Diffusion coefficient of an exclusion process with neighbour-dependent hopping

Each site of an infinite chain is empty (0) or holds a particle (1). Strings of adjacent sites change at these rates:
0100 ⇌ 0010: 1 both ways
0101 ⇌ 0011: 2 both ways
1100 ⇌ 1010: 10 both ways
In equilibrium the sites are independent, and 0, 1 have probabilities 1/4, 3/4. Particles are conserved, so there is no gap: if nothing else is conserved, hydrodynamics predicts that a wave of small wave number k relaxes at the rate Dk². Bound the Green–Kubo coefficient D.

Bounds are rounded outwards (lower ones down, upper ones up). Percentages come from the printed bounds, and the one after “at least” is rounded down.

The density is 3/4, and the particle number's variance per site is χ = 3/16. By the Varadhan–Spohn formula, Dχ is the infimum of ΣPc(d + δG)². The sum is over the forward moves, of probability P, rate c and particle displacement d, and δG is the change in any weighted count G of local patterns. G = 0 gives Dχ ≤ (3/256) + (9/256)(2) + (9/256)(10) = 111/256, so D ≤ 37/16.

Upper bounds. Let N count a pattern, with * for any site. Scaling one count optimally removes b²/A, where b = ΣPc·d·δG and A = ΣPc·δG². For G = N(11), the flux Pc splits by (d, δG) as (1, −1): 45/128, (1, 0): 3/256, (1, 1): 9/128. The best distinct gains from a pattern of up to 4 sites that contains no 0, alone or less its mirror image:
G | b | A | D ≤
N(11) | −9/32 | 27/64 | 1.313
N(1*1) | 9/32 | 1197/2048 | 1.591
N(111) | −27/128 | 81/256 | 1.563
N(11*1) | 297/4096 | 27/256 | 2.047
N(1111) | −81/512 | 243/1024 | 1.750
N(1*11) − N(11*1) | −297/2048 | 0.2085 | 1.775
Together, N(11) and N(1*11) − N(11*1) have A = [[13824,3456], [3456,6831]]/32768 and b = (−9/32, −297/2048). The weights −A⁻¹b = (22/39, 16/39) remove b·A⁻¹b, and give D ≤ 1.150.

Lower bounds. Take other reversible rates a, of either sign, on the same moves, such that forward minus backward rates in a window equal h(window less its last site) − h(window less its first). Then ΣPa·δG = 0 for every G, and Cauchy–Schwarz gives Dχ ≥ (ΣPad)²/Σ(Pa²/c).
With each rule padded to 4 sites, take a = 2 for 0100→0010, 1 for 0101→0011, 1 for 1100→1010. Then h = 2[*1*] − [*11] + [1*1] − [11*], where brackets test a pattern. So Dχ ≥ (3/32)²/(87/1280), and D ≥ 20/29.
With each rule padded to 6 sites, take a = −1 for 001000→000100, 4 for 001001→000101, 4 for 101000→100100, 9 for 101001→100101, 2 for 001010→000110, 2 for 001011→000111, 7 for 101010→100110, 7 for 101011→100111, 2 for 011000→010100, 7 for 011001→010101, 2 for 111000→110100, 7 for 111001→110101. Then h = −[**1**] + 5[**1*1] + 3[**11*] − 5[**111] − 5[*1**1] + 2[*1*1*] + 5[*1*11] + 3[*11**] − 5[*111*] − 5[1**1*] + 5[1*1**] + 5[11*1*] − 5[111**]. So Dχ ≥ (123/256)²/(1.4013), and D ≥ 0.8786.

Optimizing over all patterns, or all such rates, within a window:
sites | independent choices of a | D ≥ | D ≤ | seconds
2 | – | – | 1.313 | <0.01
3 | – | – | 1.313 | <0.01
4 | 1 | 0.6896 | 1.079 | <0.01
5 | – | – | 1.078 | 0.01
6 | 2 | 0.8786 | 1.066 | 0.02
7 | – | – | 1.064 | 0.09
8 | 5 | 1.022 | 1.060 | 0.5
10 | 14 | 1.043 | – | 1

So 1.043 ≤ D ≤ 1.060, a width of 1.6% of the upper bound. The uncorrelated estimate G = 0 is too high by at least 118%. With the same rates at other densities (a on 8 sites, G on 7):
density | bound from G = 0 | D ≥ | D ≤
1/4 | 2.813 | 1.494 | 1.554
1/2 | 3.250 | 1.354 | 1.474
9/10 | 1.090 | 0.5475 | 0.5514
27/28 | 0.4146 | 0.2219 | 0.2222